Ground-state bootstrap of a Kerr oscillator and one linear mode with one-photon driving

Bosonic modes a and b have, with no cut-off on the number of quanta,
  H = a†²a² + 4b†b + (b† + b) + 0.25(a†b†a + a†ab).
Bound its lowest eigenvalue E₀ on both sides.

Bounds, including derived ones, are rounded outwards (lower ones down, upper ones up). Widths come from the printed numbers.

H conserves a†a. Means are taken in a ground state, averaged over all phase rotations that fix H and complex conjugation, so they are real. The equations of motion are
  [a, H] = 2a†a² + 0.25b†a + 0.25ab
  [b, H] = 0.25a†a + 4b + 1
Stationarity, ⟨[O, H]⟩ = 0, gives
  O = b: 0.25⟨a†a⟩ + 4⟨b⟩ + 1 = 0
  O = b²: 0.5⟨a†ab⟩ + 8⟨b²⟩ + 2⟨b⟩ = 0
  O = a†ab: 0.25⟨a†²a²⟩ + 4⟨a†ab⟩ + 1.25⟨a†a⟩ = 0
No operator lowers the ground energy, so ⟨O†[H, O]⟩ ≥ 0:
  O = a: −2⟨a†²a²⟩ − 0.5⟨a†ab⟩ ≥ 0
  O = a†: 2⟨a†²a²⟩ + 0.5⟨a†ab⟩ + 4⟨a†a⟩ + 0.5⟨b⟩ ≥ 0
  O = b: −0.25⟨a†ab⟩ − 4⟨b†b⟩ − ⟨b⟩ ≥ 0
  O = b†: 0.25⟨a†ab⟩ + 4⟨b†b⟩ + ⟨b⟩ + 4 ≥ 0
  O = a†b: 2⟨a†²b†a²b⟩ − 0.25⟨a†²a²b⟩ + 0.5⟨a†b†ab²⟩ − 1.5⟨a†ab⟩ + 0.5⟨b†b²⟩ − 4⟨b†b⟩ − ⟨b⟩ ≥ 0

For a short certificate, H equals −0.393 + 0.84(a†²)(a²) + v†Gv, where the positive pivots of G's Gaussian elimination show that it is a sum of squares:
  v = (b, a†a, 1), G = [4, 0.25, 1; 0.25, 0.16, −0.08; 1, −0.08, 0.393], pivots ≈ 4.0, 0.14, 0.0024
    v†Gv = 0.16a†²a² + 0.25(a†b†a + a†ab) + 4b†b + (b† + b) + 0.393
So E₀ ≥ −0.393. The best sum of squares already meets the upper bound, to 10⁻⁷ of the scale below.

By themselves, squares O†O with O above weight 2 add nothing, since their leading terms can't cancel. They count in the rows that impose both ⟨O†O⟩ ≥ 0 and ⟨O†[H, O]⟩ ≥ 0. The weights are 1 for a and 2 for b. The table has the least and greatest ⟨H⟩ that the constraints allow, for all O up to a weight, from exactly checked semidefinite duals. The width between them is relative to 0.137, the best upper bound's gain over the best coherent state, whose energy is about −0.254.

constraints | free moments | lower | upper | width | seconds
squares only | 6 | −0.390625001 | none | — | 0.03
both, weight 2 | 4 | −0.390625001 | −0.251 | 1.0 | 0.08
both, weight 3 | 11 | −0.390625001 | −0.390624999 | 1.5×10⁻⁸ | 0.6

A trial state with 30 oscillator states a mode gives E₀ ≤ −0.390624999.

With ⟨H⟩ at most the trial state's energy, the constraints bound other means, beside uncertified values.

mean of | certified at weight 3 | an optimum with squares only
a†a | [0.99999, 1.00001] | 1.00
b†b | [0.09765, 0.09766] | 0.098
a†²a² | [−0.00001, 0.00001] | 0 within 10⁻⁴

The best coherent state, rounded to a = 0.3 and b = −0.3, gives E₀ ≤ −0.245. On the Fock states |1, 0⟩, |1, 1⟩, |1, 2⟩, |1, 3⟩,
  H = [0, 1.25, 0, 0; 1.25, 4, 1.25√2, 0; 0, 1.25√2, 8, 1.25√3; 0, 0, 1.25√3, 12],
and the vector (1, −0.31, 0.07, −0.01) gives E₀ ≤ −0.39047. The ratio ⟨a†²a²⟩/⟨a†a⟩² is in [0, 0.0001], so the number distribution is narrower than Poisson's.